Ising model on the compressed body-centred tetragonal lattice, with J₁, J₂, J₃ and J₄

The infinite compressed body-centred tetragonal lattice consists of the integer points (x, y, z) with all three coordinates even or all odd, with metric R² = 2x² + 2y² + z². Each site has a spin σ = ±1, and H = Σ J σᵢσⱼ, counting each pair once, with couplings labelled by symmetry class.

class | R² | example | pairs per site
1 | 4 | (0,0,0) to (0,0,2) | 1
2 | 5 | (0,0,0) to (1,1,1) | 4
3 | 8 | (0,0,0) to (2,0,0) | 2
4 | 12 | (0,0,0) to (2,0,2) | 4

Bound the ground-state energy per site, E₀, for (J₁, J₂, J₃, J₄) = (20, −16, 8, 3), (5, 3, 2, 1) and (3, −1, 2, 1).

With spatial averages C = ⟨σᵢσⱼ⟩, the energy per site is E = J₁C₁ + 4J₂C₂ + 2J₃C₃ + 4J₄C₄. An inequality that holds in every state of a small cluster can be averaged over all the cluster's symmetry images. That makes it a linear constraint on these moments in any configuration, periodic or not. Below, a, b, c, … are the values on a cluster's sites, in order, and brackets give the classes of their pairs. Each step adds a constraint that the last optimum violates, and minimizes E again. The steps were picked from a wider search, with the final certificate known.

For (20, −16, 8, 3), E = 20C₁ − 64C₂ + 16C₃ + 12C₄. Term by term, E ≥ −112 at the moments (C₁, C₂, C₃, C₄) = (−1, 1, −1, −1).
On the triangle a (0,0,0), b (1,1,1), c (0,0,2) [ac in class 1; ab, bc in 2], ⟨(a−b+c)²⟩ = 3 + 2C₁ − 4C₂ ≥ 1, as the sum is odd, so L₁ = 1 + C₁ − 2C₂ ≥ 0. It was −2 at the last optimum; now linear programming gives E ≥ −72 at (1, 1, −1, −1).
On the triangle a (0,0,0), b (1,1,1), c (2,0,2) [ab, bc in 2; ac in 4], (a−b+c)² ≥ 1 gives L₂ = 1 − 2C₂ + C₄ ≥ 0. It was −2; now E ≥ −48 at (−1, 0, −1, −1).
On (0,0,0), (2,0,0), (0,0,2) [ac in 1; ab in 3; bc in 4], (a+b+c)² ≥ 1 gives L₃ = 1 + C₁ + C₃ + C₄ ≥ 0. It was −2, but (0, 1/2, −1, 0) still reaches −48.
On (0,0,0), (2,0,0), (1,1,1) [ac, bc in 2; ab in 3], (a+b−c)² ≥ 1 gives L₄ = 1 − 2C₂ + C₃ ≥ 0. It was −1; now E ≥ −112/3 at (−1/3, 1/3, −1/3, −1/3).
On a (0,0,0), b (2,0,0), c (1,−1,1), d (1,1,1), e (0,0,2) [ae in 1; ac, ad, bc, bd, ce, de in 2; ab, cd in 3; be in 4], ⟨(a+b−c−d+e)²⟩ = 5 + 2C₁ − 12C₂ + 4C₃ + 2C₄ ≥ 1, so L₅ = 2 + C₁ − 6C₂ + 2C₃ + C₄ ≥ 0. It was −4/3; now E ≥ −144/5 at (−3/5, 1/5, 1/5, −3/5).
On a (0,0,0), b (2,0,0), c (1,1,1), d (0,0,2), e (2,0,2) [ad, be in 1; ac, bc, cd, ce in 2; ab, de in 3; ae, bd in 4], ⟨(a+b−c+d+e)²⟩ = 5 + 4C₁ − 8C₂ + 4C₃ + 4C₄ ≥ 1, so L₆ = 1 + C₁ − 2C₂ + C₃ + C₄ ≥ 0. It was −2/5; now E ≥ −80/3 at (−1/3, 1/3, 1/3, −1/3).
The certificate is E + 80/3 = (28/3)L₁ + (4/3)L₂ + (16/3)L₅ + (16/3)L₆, in which no term is negative. From above, a search of periodic cells suggests σ = −1 only where x + y − 2z ≡ 0, 2, 4 mod 12 (6-site cell). Per cell 4 of 6, 8 of 24, 4 of 12 and 16 of 24 pairs are antiparallel, which matches the optimum, so E₀ = −80/3.
Relative to the ordering energy (a uniformly random configuration’s energy minus this one’s), 80/3, the gap went 320%, 170%, 80%, 80%, 40%, 8.0%, 0, and dropping one constraint reopens it to 35% (L₁), 5.0% (L₂), 20% (L₅) or 8.0% (L₆). As C₃ = 1/3 − (2/3)L₁ − (2/3)L₂ + (1/3)L₅ + (1/3)L₆, any configuration within ε of E₀ has 1/3 − (1/2)ε ≤ C₃ ≤ 1/3 + (1/16)ε.

For (5, 3, 2, 1), E = 5C₁ + 12C₂ + 4C₃ + 4C₄. With L₁ to L₆, E ≥ −17 at (−1, −1, −1, 1).
On the sites of L₁, (a+b+c)² ≥ 1 gives L₇ = 1 + C₁ + 2C₂ ≥ 0. It was −2; now E ≥ −15 at (1, −1, −1, −1).
On the sites of L₂, (a+b+c)² ≥ 1 gives L₈ = 1 + 2C₂ + C₄ ≥ 0. It was −2; now E ≥ −10 at (0, −1/2, −1, 0).
On the sites of L₄, (a+b+c)² ≥ 1 gives L₉ = 1 + 2C₂ + C₃ ≥ 0. It was −1; now E ≥ −25/3 at (−1/3, −1/3, −1/3, −1/3).
On the sites of L₆, ⟨(a+b+c+d+e)²⟩ = 5 + 4C₁ + 8C₂ + 4C₃ + 4C₄ ≥ 1, so L₁₀ = 1 + C₁ + 2C₂ + C₃ + C₄ ≥ 0. It was −2/3; now E ≥ −6 at (0, −1/2, 0, 0).
On the sites of L₅, ⟨(a+b+c+d+e)²⟩ = 5 + 2C₁ + 12C₂ + 4C₃ + 2C₄ ≥ 1, so L₁₁ = 2 + C₁ + 6C₂ + 2C₃ + C₄ ≥ 0. It was −1; now E ≥ −17/3 at (−1/3, −1/3, 1/3, −1/3).
The certificate is E + 17/3 = (4/3)L₇ + (1/3)L₈ + (10/3)L₁₀ + (1/3)L₁₁. Take σ = −1 only where 3x + 3y + 2z ≡ 0, 2, 6 mod 12 (6-site cell). Per cell 4 of 6, 16 of 24, 4 of 12 and 16 of 24 pairs are antiparallel, which matches the optimum, so E₀ = −17/3.
Relative to the ordering energy, 17/3, the gap went 200%, 165%, 76%, 47%, 5.9%, 0, and dropping one constraint reopens it to 24% (L₇), 5.9% (L₈), 24% (L₁₀) or 5.9% (L₁₁). For general couplings the multipliers are (2J₁ + 2J₂ − 4J₃ − 4J₄)/3 on L₇, (2J₂ + 8J₄ − J₁ − 4J₃)/3 on L₈, (2J₁ − 4J₂ + 2J₃ + 8J₄)/3 on L₁₀ and (2J₂ + 2J₃ − J₁ − 4J₄)/3 on L₁₁. Varying J₄ alone, the proof holds for 7/8 ≤ J₄ ≤ 5/4. Below 7/8 the structure is beaten by σ = −1 only where x + y + z ≡ 0, 1 mod 4 (4-site cell), with moments (−1, 0, −1, 1). Above 5/4 it is beaten by σ = −1 only where z ≡ 0, 1 mod 4 (4-site cell), with moments (−1, 0, 1, −1).

For (3, −1, 2, 1), E = 3C₁ − 4C₂ + 4C₃ + 4C₄. With L₁ to L₁₁, E ≥ −5 at (1, 0, −1, −1).
The certificate is E + 5 = (7/3)L₃ + (2/3)L₅ + (1/3)(1 + C₃) + (1 + C₄). Take σ = −1 only where x − y ≡ 0 mod 4 (2-site cell). Per cell 0 of 2, 4 of 8, 4 of 4 and 8 of 8 pairs are antiparallel, which matches the optimum, so E₀ = −5.
The simpler choice of σ = +1 everywhere has moments (1, 1, 1, 1), so the certificate's nonzero terms are L₃ = 4, 1 + C₃ = 2 and 1 + C₄ = 2, and it lies (7/3)·4 + (1/3)·2 + 2 = 12 above the lower bound.

The searches whose results were kept took 0.6 s.